A moment bootstrap for the extended Hubbard model of poly(azomethine)

An infinite chain of CHN units is modelled by one π orbital on each of the sites A (carbon); B (imine nitrogen). Each cell's bonds, with the far end's cell offset in brackets, are of two types:
  α: A–B, with t = 2.6
  β: B–A(1), with t = 2.2
Each site has two bonds.

  H = Σ_bonds [−t T_ij + V q_i q_j] + Σ_sites [(U/2) q_i² + ε q_i],

with T_ij = Σ_σ (c†_iσ c_jσ + h.c.) and q_i = n_i − 1. Here V = 2 and U = 8; ε = 0 on A; ε = −1.2 on B. Energies are in eV. There is n = 1 electron per site, and e is the ground-state energy per site. Which families of operators raise the lower bound on e most?

Bounds on e are rounded outwards (lower ones down, upper ones up). Gaps and percentages come from the rounded bounds.

For any operators O_a, the matrix ⟨O_a† O_b⟩ is positive semidefinite. The expectation values (moments) of a ground state averaged over the symmetries of H obey this. So the least energy of all symmetric moments that do, and that have the given density, is a lower bound, which a sum of squares certifies. Sites are named by position, so B1 is site B of cell 1. The equations of motion
  [c↑(A1), H] = −2.2 c↑(B0) + 8(n↓(A1) − ½) c↑(A1) − 2.6 c↑(B1) + 2 [q(B0) + q(B1)] c↑(A1),
  [c↑(B0), H] = −2.6 c↑(A0) − 1.2 c↑(B0) + 8(n↓(B0) − ½) c↑(B0) − 2.2 c↑(A1) + 2 [q(A0) + q(A1)] c↑(B0)
suggest which O to try.

Positive density matrices on single bonds, kept throughout, give e ≥ −3.9274. At that optimum the amplitudes g = ⟨c†_i↑ c_j↑⟩ around site A have Σg² = 2 × 0.488² ≈ 0.476, above Pauli's limit ⟨n↑⟩(1 − ⟨n↑⟩) = 0.460 × 0.540 ≈ 0.248. Operators are taken from windows: those of radius 0 to 3, counted in bonds, around the site B0 hold 1, 3, 5 and 7 sites. Taking as O every c_i and c†_i in the largest window gives −2.9084. That optimum has Σg² = 2 × 0.326² ≈ 0.213. The site is empty, spin up, spin down or doubly occupied with probabilities 0.0896, 0.43625, 0.43625 and 0.0379, for which Cauchy–Schwarz allows 0.43625(√0.0896 + √0.0379)² ≈ 0.106, so no state has these moments. Adding b_iσ = (2n_i,−σ − 1)c_iσ gives −2.3652. With windows of radius 0, 1, 2 and 3 this bound is −3.9274, −2.5784, −2.4123 and −2.3652.

Upper bounds come from trial states. Uncorrelated sites, filled at random so as to minimize just the on-site terms, have energy 0. A Hartree–Fock state (local spins up to 0.25, hardly any net spin) gives e ≤ −1.6377. Matrix-product states of bond dimension 16 and 40 give e ≤ −1.8729 and −1.8749. A gap is the distance from a lower bound to −1.8749, relative to the energy 1.8749 gained over the uncorrelated sites.

Each round now tries every remaining family and keeps the best. One-site operators fill the window of radius 3, and the others that of radius 2, which has 4 bonds. Here a pair i, j is a bond; a triple i, j, k is any three connected sites; l is two bonds from i; ñ_i = n_i − 1; S is the spin. Adjoints and all spin components are included. The 3-site ρ is the density matrix of the sites A0 B0 A1 and B0 A1 B1. A ground state also has ⟨[H, O]⟩ = 0, which is tried for number-conserving O of low degree whose equation needs no new moments. Each entry is the rise of the rounded lower bound, in percent of the distance 0.4903 from −2.3652 to the upper bound, and 0 stands for anything under 0.05.
family | new moments at first | round 1 | round 2 | round 3 | round 4 | round 5 | round 6
{n_i, n_i², S_i, c†_i c_j} | 105 | 54.9 | 0 | 0.1 | 0 | 0 | 0
{c_i c_i, c_i c_j} | 33 | 0 | 0 | 0 | 0.1 | 0 | 0
ñ_i c_j | 76 | 65.5 | kept | kept | kept | kept | kept
S_i c_j | 88 | 35.5 | 8.4 | kept | kept | kept | kept
c†_i c_j c_j | 74 | 6.1 | 4.2 | 3.9 | 2.5 | kept | kept
S_i S_j | 13 | 0 | 0 | 0 | 0 | 0 | 0
{c†_i b_j, b†_i b_j} | 138 | 0 | 0 | 0 | 0 | 0 | 0
ñ_i b_j | 76 | 31.3 | 5.2 | 1.3 | 0.3 | 0.6 | kept
c†_i c_j c_k | 215 | 21.5 | 7.0 | 7.2 | kept | kept | kept
ñ_i ñ_j c_k | 200 | 0.2 | 2.0 | 0.6 | 0.1 | 0.1 | 0.2
c_i c_j c_k | 37 | 0 | 0 | 0 | 0 | 0 | 0
S_i c_l | 73 | 2.5 | 2.7 | 2.2 | 1.6 | 0.6 | 0.6
3-site ρ | 148 | 51.7 | 5.1 | 2.9 | 0.3 | 0.2 | 0.2
⟨[H, O]⟩ = 0 | 0 | no equations | 0.1 | 0.3 | 0.5 | 0.3 | 0.3
Once ñ_i c_j is in, the gain from ñ_i ñ_j c_k grows from 0.2% to 2.0%. Most of what {n_i, n_i², S_i, c†_i c_j} offered in round 1 is also supplied by ñ_i c_j. Most of what 3-site ρ offered in round 1 is also supplied by ñ_i c_j.

In the ladder each row adds to those above it. The last columns are some uncertified means at one optimum. Sums and limits use their unrounded values.
added | moments | largest matrix | seconds for this solve alone | lower bound | gap | q_i² on A | q_i² on B | T_ij on α | T_ij on β | q_i q_j on β | Σg² | its Cauchy–Schwarz limit
bonds only | 24 | 4 | <0.1 | −3.9274 | 109% | 0.403 | 0.403 | 1.952 | 1.952 | −0.403 | 0.476 | 0.238
c_i | 33 | 7 | <0.1 | −2.9084 | 55% | 0.127 | 0.127 | 1.305 | 1.305 | −0.127 | 0.213 | 0.106
b_i | 60 | 14 | <0.1 | −2.3652 | 26% | 0.340 | 0.340 | 1.404 | 1.056 | −0.340 | 0.193 | 0.220
ñ_i c_j | 136 | 22 | 0.1 | −2.0441 | 9.0% | 0.291 | 0.289 | 1.330 | 0.996 | −0.134 | 0.173 | 0.201
S_i c_j | 250 | 30 | 0.2 | −2.0031 | 6.8% | 0.310 | 0.310 | 1.357 | 0.974 | −0.143 | 0.174 | 0.209
c†_i c_j c_k | 549 | 48 | 0.9 | −1.9676 | 4.9% | 0.314 | 0.316 | 1.374 | 0.955 | −0.129 | 0.175 | 0.210
c†_i c_j c_j | 683 | 56 | 1 | −1.9554 | 4.3% | 0.313 | 0.318 | 1.386 | 0.933 | −0.126 | 0.175 | 0.210
ñ_i b_j | 885 | 64 | 2 | −1.9523 | 4.1% | 0.315 | 0.318 | 1.390 | 0.933 | −0.124 | 0.175 | 0.210
S_i c_l | 1016 | 70 | 3 | −1.9493 | 4.0% | 0.316 | 0.320 | 1.389 | 0.936 | −0.125 | 0.175 | 0.211
all the others at once | 1624 | 79 | 7 | −1.9461 | 3.8% | 0.322 | 0.324 | 1.398 | 0.939 | −0.123 | 0.177 | 0.213
A spin with two neighbours has Σ_j S_i·S_j ≥ −1. In the row 'ñ_i c_j', site A holds a spin with probability 0.709, which allows −0.709, yet the sum is −0.797. The later rows respect this to 0.01 at that site.

From the bound −1.9493 after round 6, leaving out c_i costs 0.0999; ñ_i c_j costs 0.0446; b_i costs 0.0402; c†_i c_j c_k costs 0.0253; S_i c_j costs 0.0154; c†_i c_j c_j costs 0.0089; ñ_i b_j costs 0.0030; S_i c_l costs 0.0030.

The gap 0.0712 of the best bound splits among the terms of H by the difference of their uncertified means:
term | coefficient per site | mean in the bound | in the best trial state | part of the gap
q_i² on A | 2 | 0.3217 | 0.3136 | −0.016
q_i² on B | 2 | 0.3236 | 0.3136 | −0.020
q_i on B | −0.6 | 0.1018 | 0.0980 | 0.002
T_ij on α bonds | −1.3 | 1.3978 | 1.5315 | −0.174
q_i q_j on α bonds | 1 | −0.2030 | −0.2232 | −0.020
T_ij on β bonds | −1.1 | 0.9388 | 0.7031 | 0.259
q_i q_j on β bonds | 1 | −0.1227 | −0.0831 | 0.040

Result: −1.9461 ≤ e ≤ −1.8749 eV, a gap of 3.8%. The best mean-field energy found, −1.6377, is too high by 0.2372 to 0.3084.